A trion with unlike holes: a lower bound from the local energy, built term by term

Particles 1, 2 and 3 move with masses 2, 2.5 and 1 and charges 1, 1 and −1, and their centre of mass is at rest. The distances of 1 and 2 from 3 are a and b, and from each other u. Throughout, ∇² stands for Σ∇ᵢ²/mᵢ and ∇f·∇g for Σ∇ᵢf·∇ᵢg/mᵢ, summed over the moving particles. E is the ground-state energy. In units with ħ = 1, in which the Coulomb energy of unit charges at unit distance is 1,
  H = −∇²/2 + V, with V = −1/a − 1/b + 1/u.
A large variational calculation gives E ≈ −0.367862 (computed), and the continuum starts at −5/14. The task is to prove a lower bound without a basis set.

The configurations are |a − b| ≤ u ≤ a + b. The cosines of the triangle's angles at 1, 2 and 3 are c₁ = (a² + u² − b²)/(2au), c₂ = (b² + u² − a²)/(2bu) and c = (a² + b² − u²)/(2ab). The lowest state is unique and has no nodes, so it is a function of a, b and u. With Δ = ∇²,
  |∇a|² = 3/2, |∇b|² = 7/5, |∇u|² = 9/10, ∇a·∇b = c, ∇a·∇u = c₁/2, ∇b·∇u = 2c₂/5, Δa = 3/a, Δb = 14/(5b), Δu = 9/(5u).

The local energy of φ = exp(−S) is
  W = Hφ/φ = V + ΔS/2 − |∇S|²/2.
For any state ψ of this form, integration by parts gives ⟨ψ|H − W|ψ⟩ = ∫|∇ψ − ψ∇φ/φ|²/2 ≥ 0, so E ≥ inf W (Barta's inequality). Here S must be finite inside the region. It may have cusps, but no kink across a surface, which would add a delta function to W. W is concave in the coefficients of S, so optimizing them is a convex problem with one constraint for each configuration, and only a few constraints are active. Adding a multiple of f to S changes W at the rate Δf/2 − ∇S·∇f. It can raise the best bound by at most its coefficient times the sum of these rates, weighted by the active constraints' Lagrange multipliers. Limits are for ε → 0⁺. Where W diverges, the constraint is that its leading coefficient is not negative, and the rates are those of that coefficient. The rates use the printed coefficients. Multipliers and optimized values are only computed. The multipliers add up to 1, apart from those where W diverges, and negligible ones are left out. “Proved” means that W ≥ the bound, with its denominators cleared, was verified rigorously for all configurations by Bernstein subdivision. Proved bounds are rounded down, and the gaps and their percentages come from the bounds and E as printed.

Start with S = αa + βb + γu, for which
  W = (3α − 2)/(2a) + (7β − 5)/(5b) + (9γ + 10)/(10u) − 3α²/4 − 7β²/10 − 9γ²/20 − αβc − αγc₁/2 − 2βγc₂/5.
With γ = 0, β = 0.72 and α = 0.67, E ≥ −1.19 is proved, which leaves a gap of 0.82 to the computed E.
At the optimum, the active constraints are:
  (1) a = 1/ε + 5, b = 5, u = 1/ε (particle 1 far away, in line on the same side of 3): W → −3α²/4 − αβ − αγ/2 − 7β²/10 + 2βγ/5 − 9γ²/20 + 7β/25 − 1/5, multiplier 0.5
  (2) a = 5, b = 1/ε + 5, u = 1/ε (particle 2 far away, in line on the same side of 3): W → −3α²/4 − αβ + αγ/2 − 7β²/10 − 2βγ/5 − 9γ²/20 + 3α/10 − 1/5, multiplier 0.5
  (3) a = 5 + ε, b = ε, u = 5 (particle 2 at 3, in line on the same side of 3): εW → 7β/5 − 1, multiplier 1.1
  (4) a = ε, b = 5 + ε, u = 5 (particle 1 at 3, in line on the same side of 3): εW → 3α/2 − 1, multiplier 1
Constraint (1) lies on a = 1/ε + ℓ, b = ℓ, u = 1/ε for some ℓ, where
  W → (7β − 5)/(5ℓ) − 3(α + 2β/3 + γ/3)²/4 − 11(β − γ)²/30.

Each new term comes from a scan of simple ones, with constants sized from the variational wave function. Every candidate in turn is added, with all the coefficients roughly optimized, and one is picked by how much of the gap it closes, with a penalty for a long Δf. The other candidates shown are sampled afterwards, favouring those that gain, but leaving out any that beat it or nearly tie. Pairs of the candidates shown are tried too, though some may be skipped. A pair is kept only if it looks clearly better than those tried that include the term picked and have no tiny coefficient. The search also tries dropping a term that it added earlier, or changing any constant in it. These tries are reported only when they are adopted.

Round 1. About 170 candidates are tried for a term δf, including these:
  f = (a − b)²/(2 + u)², Δf = 6(a − b)/(a(2 + u)²) − 28(a − b)/(5b(2 + u)²) + (29 − 20c)/(5(2 + u)²) − 18(a − b)²/(5u(2 + u)³) + 4(4c₂ − 5c₁)(a − b)/(5(2 + u)³) + 27(a − b)²/(5(2 + u)⁴).
  f = b²/(a + u), Δf = 42/(5(a + u)) − 3b²/(a(a + u)²) − 9b²/(5u(a + u)²) − 4b(5c + 2c₂)/(5(a + u)²) + 2b²(12 + 5c₁)/(5(a + u)³).
  f = a²/(b + u), Δf = 9/(b + u) − 14a²/(5b(b + u)²) − 9a²/(5u(b + u)²) − 2a(2c + c₁)/(b + u)² + a²(23 + 8c₂)/(5(b + u)³).
  f = ln(20 + a), Δf = 3/(a(20 + a)) − 3/(2(20 + a)²).
  f = a/(30 + b + u), Δf = 3/(a(30 + b + u)) − (2c + c₁)/(30 + b + u)² − 14a/(5b(30 + b + u)²) − 9a/(5u(30 + b + u)²) + a(23 + 8c₂)/(5(30 + b + u)³).
With all the coefficients optimized again:
  f | rates at (1), (2), (3), (4) | weighted sum | best δ | bound
  (a − b)²/(2 + u)² | 0, 0, −0.29, −0.31 | −0.63 | no gain (meaning under about 1% of what is left to gain)
  b²/(a + u) | 0, −2.0, 0, −1.5 | −2.5 | −0.16 | −0.99
  a²/(b + u) | −2.0, 0, −1.4, 0 | −2.5 | −0.17 | −0.98
  ln(20 + a) | 0, −0.058, 0, 0.075 | 0.046 | no gain
  a/(30 + b + u) | 0, 0, −0.0057, 0.038 | 0.032 | no gain
Some of their pairs, including the one that looked best, as δf + ηg:
  f | g | best δ, η | bound
  b²/(a + u) | a²/(b + u) | −0.13, −0.14 | −0.75
  (a − b)²/(2 + u)² | ln(20 + a) | −3.6, 0.058 | −1.17
  b²/(a + u) | ln(20 + a) | −0.23, 14 | −0.62
  (a − b)²/(2 + u)² | a/(30 + b + u) | −3.7, 1.2 | −1.17
Keep b²/(a + u) and ln(20 + a), so that S = αa + βb + γu + δb²/(a + u) + η ln(20 + a).
With η = 14, δ = −0.24, γ = 0.2, β = 0.77 and α = −0.148, E ≥ −0.64 is proved, which leaves a gap of 0.27.
At the optimum, the active constraints are:
  (1) a = 6.05, b = 0.81, u = 5.24 (in line on the same side of 3): multiplier 0.66
  (2) a = 1/ε², b = 1/ε, u = 1/ε² + 1/ε (both far away, in line on opposite sides of 3): W → −3α²/4 + αβ − αγ/2 − 7β²/10 − 2βγ/5 − 9γ²/20, multiplier 0.19
  (3) a = 2.2, b = 1/ε + 2.2, u = 1/ε (particle 2 far away, in line on the same side of 3): multiplier 0.15
  (4) a = 0.27ε, b = ε, u = 1.27ε (both at 3, in line on opposite sides of 3): the coefficient of 1/ε in W, multiplier 0.12
Constraint (3) lies on a = ℓ, b = 1/ε + ℓ, u = 1/ε for some ℓ, where
  W → (3α − 3δ − 2)/(2ℓ) − 11(β + γ + δ)²/30 + 3η/(2ℓ(20 + ℓ)) − 3η/(4(20 + ℓ)²) − 3(α + 2β/3 − γ/3 + 2δ/3 + η/(20 + ℓ))²/4.

Round 2. About 170 candidates are tried for a term ζf, including these:
  f = u²/(3 + a + b), Δf = 27/(5(3 + a + b)) − 3u²/(a(3 + a + b)²) − 14u²/(5b(3 + a + b)²) − 2u(5c₁ + 4c₂)/(5(3 + a + b)²) + u²(29 + 20c)/(5(3 + a + b)³).
  f = ln(5 + a), Δf = 3/(a(5 + a)) − 3/(2(5 + a)²).
  f = ln(2 + a), Δf = 3/(a(2 + a)) − 3/(2(2 + a)²).
  f = (b − u)²/(2 + a), Δf = 28(b − u)/(5b(2 + a)) − 18(b − u)/(5u(2 + a)) + (23 − 8c₂)/(5(2 + a)) − 3(b − u)²/(a(2 + a)²) + 2(b − u)(c₁ − 2c)/(2 + a)² + 3(b − u)²/(2 + a)³.
  f = au/(30 + a + u)², Δf = 9a/(5u(30 + a + u)²) + 3u/(a(30 + a + u)²) + c₁/(30 + a + u)² − 2a(18 + 5c₁)/(5(30 + a + u)³) − 2u(6 + c₁)/(30 + a + u)³ + 6au(12 + 5c₁)/(5(30 + a + u)⁴).
  f = (u − a)²/(3 + a + u)², Δf = −6(u − a)/(a(3 + a + u)²) + 18(u − a)/(5u(3 + a + u)²) + 2(12 − 5c₁)/(5(3 + a + u)²) − 6(u − a)²/(a(3 + a + u)³) − 18(u − a)²/(5u(3 + a + u)³) + 24(u − a)/(5(3 + a + u)³) + 6(12 + 5c₁)(u − a)²/(5(3 + a + u)⁴).
With all the coefficients optimized again:
  f | rates at (1), (2), (3), (4) | weighted sum | best ζ | bound
  u²/(3 + a + b) | 0.54, −0.41, 1.5, 0 | 0.50 | 0.078 | −0.597
  ln(5 + a) | −0.11, 0, −0.080, 1.1 | 0.047 | 3.2 | −0.531
  ln(2 + a) | −0.16, 0, −0.15, 2.8 | 0.21 | 0.70 | −0.536
  (b − u)²/(2 + a) | 0.54, 0.89, −1.0, 0 | 0.38 | 0.035 | −0.616
  au/(30 + a + u)² | −0.0024, 0, 0, 0 | −0.0016 | −15 | −0.599
  (u − a)²/(3 + a + u)² | −0.0032, 0, 0, 0 | −0.0021 | no gain
Keep ln(5 + a), so that S = αa + βb + γu + δb²/(a + u) + η ln(20 + a) + ζ ln(5 + a).
With ζ = 3, η = 2, δ = −0.28, γ = 0.07, β = 0.77 and α = −0.11, E ≥ −0.535 is proved, which leaves a gap of 0.17.
At the optimum, the active constraints are:
  (1) a = 1.22, b = 5.44, u = 5.48 (85° apart as seen from 3): multiplier 0.652
  (2) a = 3.84, b = 0.72, u = 3.12 (in line on the same side of 3): multiplier 0.31
  (3) a = 1.6, b = 1/ε + 1.6, u = 1/ε (particle 2 far away, in line on the same side of 3): multiplier 0.03
  (4) a = 0.07, b = 0.18, u = 0.25 (in line on opposite sides of 3): multiplier 0.006
  (5) a = 1/ε², b = 1/ε, u = 1/ε² + 1/ε (both far away, in line on opposite sides of 3): W → −3α²/4 + αβ − αγ/2 − 7β²/10 − 2βγ/5 − 9γ²/20, multiplier 0.002

Round 3. The term ln(20 + a) now adds little, as the others alone can reach −0.531.
Drop it, so that S = αa + βb + γu + δb²/(a + u) + ζ ln(5 + a).
With ζ = 3.3, δ = −0.3, γ = 0.03, β = 0.8 and α = −0.06, E ≥ −0.536 is proved, which leaves a gap of 0.17.
At the optimum, the active constraints are:
  (1) a = 1.21, b = 5.25, u = 5.3 (86° apart as seen from 3): multiplier 0.654
  (2) a = 3.84, b = 0.72, u = 3.12 (in line on the same side of 3): multiplier 0.31
  (3) a = 1.6, b = 1/ε + 1.6, u = 1/ε (particle 2 far away, in line on the same side of 3): multiplier 0.03
  (4) a = 0.07, b = 0.18, u = 0.25 (in line on opposite sides of 3): multiplier 0.006

Round 4. About 170 candidates are tried for a term ηf, including these:
  f = a²/(b + u).
  f = u/(3 + a + b), Δf = 9/(5u(3 + a + b)) − (5c₁ + 4c₂)/(5(3 + a + b)²) − 3u/(a(3 + a + b)²) − 14u/(5b(3 + a + b)²) + u(29 + 20c)/(5(3 + a + b)³).
  f = (b − u)²/(5 + a), Δf = 28(b − u)/(5b(5 + a)) − 18(b − u)/(5u(5 + a)) + (23 − 8c₂)/(5(5 + a)) − 3(b − u)²/(a(5 + a)²) + 2(b − u)(c₁ − 2c)/(5 + a)² + 3(b − u)²/(5 + a)³.
  f = bu/(30 + b + u)², Δf = 9b/(5u(30 + b + u)²) + 14u/(5b(30 + b + u)²) + 4c₂/(5(30 + b + u)²) − 4b(9 + 2c₂)/(5(30 + b + u)³) − 8u(7 + c₂)/(5(30 + b + u)³) + 3bu(23 + 8c₂)/(5(30 + b + u)⁴).
  f = ln(5 − a + b + u), Δf = −3/(a(5 − a + b + u)) + 14/(5b(5 − a + b + u)) + 9/(5u(5 − a + b + u)) − (19 − 10c − 5c₁ + 4c₂)/(5(5 − a + b + u)²).
With all the coefficients optimized again:
  f | rates at (1), (2), (3), (4) | weighted sum | best η | bound
  a²/(b + u) | 0.20, −2.7, 0, 11 | −0.64 | −0.072 | −0.501
  u/(3 + a + b) | −0.0014, 0.099, 0, 0.16 | 0.031 | 0.28 | −0.528
  (b − u)²/(5 + a) | 0.25, 0.34, −0.41, 0.15 | 0.26 | 0.050 | −0.521
  bu/(30 + b + u)² | −0.0014, 0.0013, 0, 0.0030 | −0.00049 | −9.1 | −0.529
  ln(5 − a + b + u) | −0.061, 0.37, 0, −2.0 | 0.063 | 1.2 | −0.486
Keep ln(5 − a + b + u), so that S = αa + βb + γu + δb²/(a + u) + ζ ln(5 + a) + η ln(5 − a + b + u).
With η = 1.2, ζ = 3, δ = −0.22, γ = −0.05, β = 0.53 and α = 0.19, E ≥ −0.489 is proved, which leaves a gap of 0.12.
At the optimum, the active constraints are:
  (1) a = 1.57, b = 5.5, u = 5.23 (72° apart as seen from 3): multiplier 0.66
  (2) a = 4.34, b = 0.9, u = 3.92 (57° apart as seen from 3): multiplier 0.3
  (3) a = 1/ε, b = 0.57, u = 1/ε + 0.57 (particle 1 far away, in line on opposite sides of 3): multiplier 0.04
  (4) a = 0.26ε, b = ε, u = 1.26ε (both at 3, in line on opposite sides of 3): the coefficient of 1/ε in W, multiplier 0.041
Constraint (3) lies on a = 1/ε, b = ℓ, u = 1/ε + ℓ for some ℓ, where
  W → (7β − 5)/(5ℓ) + 7η/(5ℓ(5 + 2ℓ)) − 14η/(5(5 + 2ℓ)²) − 3(α − 2β/3 + γ/3 − 4η/(3(5 + 2ℓ)))²/4 − 11(β + γ + 2η/(5 + 2ℓ))²/30.

Round 5. About 170 candidates are tried for a term κf, including these:
  f = u²/(a + b), Δf = 27/(5(a + b)) − 3u²/(a(a + b)²) − 14u²/(5b(a + b)²) − 2u(5c₁ + 4c₂)/(5(a + b)²) + u²(29 + 20c)/(5(a + b)³).
  f = au/(5 + a + b + u).
  f = (u − a)²/(10 + a + u)².
  f = a²/(3 + b + u)², Δf = 9/(3 + b + u)² − 28a²/(5b(3 + b + u)³) − 18a²/(5u(3 + b + u)³) − 4a(2c + c₁)/(3 + b + u)³ + 3a²(23 + 8c₂)/(5(3 + b + u)⁴).
  f = (u − a)³/(3 + b)², Δf = −9(u − a)²/(a(3 + b)²) + 27(u − a)²/(5u(3 + b)²) + 6(12 − 5c₁)(u − a)/(5(3 + b)²) − 28(u − a)³/(5b(3 + b)³) + 12(5c − 2c₂)(u − a)²/(5(3 + b)³) + 42(u − a)³/(5(3 + b)⁴).
  f = ln(10 + b), Δf = 14/(5b(10 + b)) − 7/(5(10 + b)²).
  f = u²/(5 + a + b + u), Δf = 27/(5(5 + a + b + u)) − 3u²/(a(5 + a + b + u)²) − 14u²/(5b(5 + a + b + u)²) − u(27 + 10c₁ + 8c₂)/(5(5 + a + b + u)²) + 2u²(19 + 10c + 5c₁ + 4c₂)/(5(5 + a + b + u)³).
With all the coefficients optimized again:
  f | rates at (1), (2), (3), (4) | weighted sum | best κ | bound
  u²/(a + b) | 0.52, 0.63, −2.9, −5.7 | 0.18 | 0.036 | −0.482
  au/(5 + a + b + u) | −0.075, −0.15, −0.28, 0 | −0.11 | −0.67 | −0.461
  (u − a)²/(10 + a + u)² | 0.016, 0.0026, 0, 0 | 0.011 | 1.4 | −0.480
  a²/(3 + b + u)² | 0.0058, −0.10, 0, 0 | −0.026 | −0.55 | −0.479
  (u − a)³/(3 + b)² | 0.52, −0.084, 0.039, 0 | 0.32 | 0.054 | −0.475
  ln(10 + b) | −0.028, 0.034, 0.12, 0.14 | 0.0023 | 1.3 | −0.484
  u²/(5 + a + b + u) | 0.047, 0.072, −0.82, 0 | 0.020 | 0.19 | −0.483
Keep au/(5 + a + b + u), so that S = αa + βb + γu + δb²/(a + u) + ζ ln(5 + a) + η ln(5 − a + b + u) + κau/(5 + a + b + u).
With κ = −0.7, η = 2, ζ = 2.7, δ = −0.11, γ = −0.07, β = 0.33 and α = 0.46, E ≥ −0.465 is proved, which leaves a gap of 0.097.

So far, S = 0.46a + 0.33b − 0.07u − 0.11b²/(a + u) + 2.7 ln(5 + a) + 2 ln(5 − a + b + u) − 0.7au/(5 + a + b + u)
gives E ≥ −0.465. The gap is 12% of the first one, and 910% of the binding energy. Optimized, all the terms give −0.461, and leaving out one that was added earlier would give:
  without b²/(a + u): −0.561
  without ln(5 + a): −0.95
  without ln(5 − a + b + u): −0.531

The search went further. Those steps are left out, as each gained little or was not proved, but they did lead to a better bound. The best one proved is E ≥ −0.456, which leaves a gap of 0.088, and comes from
  S = 0.4a + 0.348b − 0.22u − 0.15b²/(a + u) + 3 ln(5 + a) + 1.9 ln(5 − a + b + u) − 0.7au/(5 + a + b + u) + 2.6 ln(100 + u²).